Weighted cluster bounds for the Hubbard model with correlated hopping on the tetramerized chain at n = 1

Spin-½ electrons move on an infinite one-dimensional lattice with sites A, B, C and D in each cell. Each cell's bonds, with the far end's cell offset in brackets, are of three types:
  α (in tetramers): A–B, C–D, with t = 1, κ = 0.4
  β (in tetramers): B–C, with t = 1, κ = 0.4
  γ (between tetramers): D–A(1), with t = 0.3, κ = 0.12
Each site has two bonds.

  H = Σ_bonds [−t T_ij + κ(X_ij + X_ji)] + Σ_sites U d_i,

with T_ij = Σ_σ (c†_iσ c_jσ + h.c.), n_i = n_i↑ + n_i↓, d_i = n_i↑ n_i↓ and X_ij = Σ_σ (c†_iσ c_jσ + h.c.) n_i,−σ. Here U = 3. There is n = 1 electron per site, and e is the ground-state energy per site. How well do clusters of 2 to 8 sites bound e from below?

Bounds are rounded outwards (lower ones down, upper ones up), and levels are rounded down unless marked “about”. Unless stated otherwise, gaps and percentages come from the printed numbers.

Single bonds. Sharing each site's terms equally among its bonds writes H − μ Σ n_i, with μ = 1, as a sum of two-site operators h.
  α, 2 per cell (1 = A, 2 = B): h = −T_12 + 0.4(X_12 + X_21) + 1.5(d_1 + d_2) − 0.5(n_1 + n_2). With N = 0 to 4 electrons the lowest levels are 0, −1.5, −0.25 − 0.15√89 ≥ −1.6651, −0.2 and 1.
  β, 1 per cell (1 = B, 2 = C): the same h as α.
  γ, 1 per cell (1 = D, 2 = A): h = −0.3 T_12 + 0.12(X_12 + X_21) + 1.5(d_1 + d_2) − 0.5(n_1 + n_2). The levels are 0, −0.8, −0.25 − 0.03√769 ≥ −1.0820, −0.06 and 1.
A cell has ⟨Σ n_i⟩ = 4, so e ≥ [2 × (−1.6651) − 1.6651 − 1.082 + 1 × 4]/4 ≥ −0.5194.

Upper bounds come from trial states. Uncorrelated sites, filled at random so as to minimize just the on-site terms, have energy 0. A Hartree–Fock state (local spins up to 0.46, hardly any net spin) gives e ≤ −0.180082. Matrix-product states of bond dimension 16 and 40 give e ≤ −0.252101 and −0.252109. A gap is the distance from a lower bound to −0.252109, relative to the energy 0.252109 gained over the uncorrelated sites.

Anderson's clusters. Averaging a ground state over the lattice's symmetries keeps its energy and gives equivalent terms equal means. The equivalent sites are A ~ D and B ~ C. So if a cluster operator h has the same total coefficient, for each type of term, as one cell of H − μ Σ n_i, then 4e − 4μ = ⟨h⟩, which is at least the lowest level λ of h over all sectors of particle number and Sᶻ. Each bound has its own best μ, and a cluster's means refer to a mixture of the lowest states of h with the right density. Several clusters (I, II, …) may share h, and then their λ add. In equal sharing, each of them counts once for every symmetric copy that it has per cell. The table gives the lower bound on e when each total is shared equally, and when the shares are optimized. Sites are named by position, so B1 is site B of cell 1.
row | sites | bonds | largest sector | equal weights | optimized | gap | seconds
(a) | A0 B0 C0; C0 D0 A1 | 1α 1β; 1α 1γ | 9 | −0.354464 | −0.275394 | 9.2% | 0.2
(b) | B0 C0 D0 A1 | 1α 1β 1γ | 36 | −0.368785 | −0.265660 | 5.4% | 0.1
(c) | A0 B0 C0 D0 A1 | 2α 1β 1γ | 100 | −0.284785 | −0.253411 | 0.52% | 0.3
(d) | B0 C0 D0 A1 B1 C1 | 2α 2β 1γ | 400 | −0.296843 | −0.256716 | 1.8% | 0.5
(e) | A0 B0 C0 D0 A1 B1 C1 | 3α 2β 1γ | 1225 | −0.275204 | −0.252704 | 0.24% | 3
(f) | A0 B0 C0 D0 A1 B1 C1 D1 | 4α 2β 1γ | 4900 | −0.255498 | −0.252370 | 0.10% | 10
With equal weights (b) and (d) each lose to some smaller cluster. Optimized, (c) with 5 sites beats every equal-weight row.

Number the sites as listed, from 1. Row (a) has bonds α 12, β 23 in I and α 12, γ 23 in II. Its optimized weights, at μ = 2.357, round to
  h on I = −1.445 T_12 − T_23 + 0.299 X_12 + 0.749 X_21 + 0.626 X_23 + 0.174 X_32 + 3.197 d_1 + 5.804 d_2 − 0.124 d_3 − 1.837 n_1 − 4.484 n_2 − 0.022 n_3.
  h on II = −0.555 T_12 − 0.3 T_23 + 0.501 X_21 + 0.051 X_12 + 0.281 X_23 − 0.041 X_32 + 2.809 d_2 − 0.006 d_3 + 0.32 d_1 − 2.891 n_2 + 0.014 n_3 − 0.208 n_1.
With 0, 1, 2, … electrons the lowest levels are about 0.00, −5.28, −7.214, −7.213, −7.213, −5.56, −3.81 on I; 0.00, −3.03, −3.316, −3.316, −3.316, −3.16, −3.05 on II. The proved minima give e ≥ [−7.214049 − 3.316485 + 2.357 × 4]/4 ≥ −0.275634. A separate certificate, not shown, has less rounded coefficients, and its own minima over all particle numbers give −0.275394.

Row (b) has bonds α 23, β 12, γ 34. Its optimized weights, at μ = 2.15, round to
  h = −2 T_23 − T_12 − 0.3 T_34 + 0.8 X_32 + 0.8 X_23 + 0.26 X_12 + 0.54 X_21 + 0.17 X_34 + 0.07 X_43 + 6.05 d_3 − 0.05 d_4 + 0.35 d_1 + 5.65 d_2 − 4.31 n_3 + 0.01 n_4 − 0.27 n_1 − 4.03 n_2.
The levels are about 0.00, −6.26, −9.47, −9.662, −9.663, −9.665, −9.47, −7.29, −5.20. The proved minimum gives e ≥ [−9.665164 + 2.15 × 4]/4 = −0.266291. A separate certificate with less rounded coefficients gives −0.265660.

Row (c) has bonds α 12 34, β 23, γ 45. Its optimized weights, at μ = 2.12, round to
  h = −0.548 T_12 − 1.452 T_34 − T_23 − 0.3 T_45 + 0.213 X_12 + 0.587 X_43 + 0.403 X_21 + 0.397 X_34 + 0.447 X_23 + 0.353 X_32 + 0.177 X_45 + 0.063 X_54 + 0.472 d_1 + 5.527 d_4 + 0.001 d_5 + 1.938 d_2 + 4.062 d_3 − 0.363 n_1 − 3.865 n_4 − 0.012 n_5 − 1.713 n_2 − 2.527 n_3.
The levels are about 0.00, −4.91, −7.83, −9.18, −9.494, −9.494, −9.494, −9.25, −8.88, −7.04, −4.96. The proved minimum gives e ≥ [−9.494029 + 2.12 × 4]/4 ≥ −0.253508. A separate certificate with less rounded coefficients gives −0.253411.

Row (e) has bonds α 12 34 56, β 23 67, γ 45. In its certificate, at μ = 2.173, h is the sum over rows of the coefficient times the average of the operators.
operators | equal share | mean at equal shares (uncertified) | optimized coefficient, rounded
T_ij on α bonds, total −2:
  T_12 | 1/3 | 1.31 | −0.393
  T_34 | 1/3 | 1.30 | −1.184
  T_56 | 1/3 | 1.16 | −0.423
T_ij on β bonds, total −1:
  T_23 | 1/2 | 0.48 | −0.915
  T_67 | 1/2 | 0.74 | −0.085
d_i on A and D, total 6:
  d_1 | 1/3 | 0.07 | 0.038
  d_4 | 1/3 | 0.07 | 4.194
  d_5 | 1/3 | 0.06 | 1.768
d_i on B and C, total 6:
  d_2 | 1/4 | 0.08 | 1.505
  d_3 | 1/4 | 0.08 | 3.363
  d_6 | 1/4 | 0.08 | 1.146
  d_7 | 1/4 | 0.04 | −0.014
X_ij on α bonds with i on A and D, total 0.8:
  X_12 | 1/3 | 0.66 | 0.116
  X_43 | 1/3 | 0.65 | 0.399
  X_56 | 1/3 | 0.58 | 0.285
X_ij on α bonds with i on B and C, total 0.8:
  X_21 | 1/3 | 0.65 | 0.363
  X_34 | 1/3 | 0.66 | 0.445
  X_65 | 1/3 | 0.58 | −0.008
X_ij on β bonds, total 0.8:
  X_23 | 1/4 | 0.23 | 0.448
  X_32 | 1/4 | 0.23 | 0.425
  X_67 | 1/4 | 0.35 | −0.099
  X_76 | 1/4 | 0.39 | 0.026
X_ij on γ bonds, total 0.24:
  X_45 | 1/2 | 0.10 | 0.117
  X_54 | 1/2 | 0.10 | 0.123
n_i on A and D, total −4.346:
  n_1 | 1/3 | 1.00 | −0.066
  n_4 | 1/3 | 1.00 | −2.802
  n_5 | 1/3 | 1.00 | −1.478
n_i on B and C, total −4.346:
  n_2 | 1/4 | 1.00 | −1.59
  n_3 | 1/4 | 1.00 | −2.494
  n_6 | 1/4 | 0.99 | −0.268
  n_7 | 1/4 | 1.01 | 0.006
The terms that leave no choice add −0.3 T_45.
The levels are about 0.00, −4.02, −6.55, −8.14, −9.29, −9.64, −9.703, −9.703, −9.703, −9.686, −9.60, −9.14, −8.21, −6.95, −5.38. The proved minimum gives e ≥ [−9.703005 + 2.173 × 4]/4 ≥ −0.252752. A separate certificate with less rounded coefficients gives −0.252704. Equal weights let ⟨T_67⟩ exceed ⟨T_23⟩ by 0.26, and the optimum brings both to about 0.61.

Reweighting (e) gains 0.022500, or 97% of its gap at equal weights. By the unrounded bounds of separate runs, reweighting only d_i gives 10% of that gain, only X_ij gives 6%, only T_ij gives 6% and only n_i gives under 1%. Reweighting all but d_i gives 7%, all but X_ij gives 97%, all but T_ij gives 96% and all but n_i gives 63%.

Result: −0.252370 ≤ e ≤ −0.252109, a gap of 0.10%. The lower bound comes from row (f), by a separate certificate that is not shown. The best mean-field energy found, −0.180082, is too high by 0.072027 to 0.072288.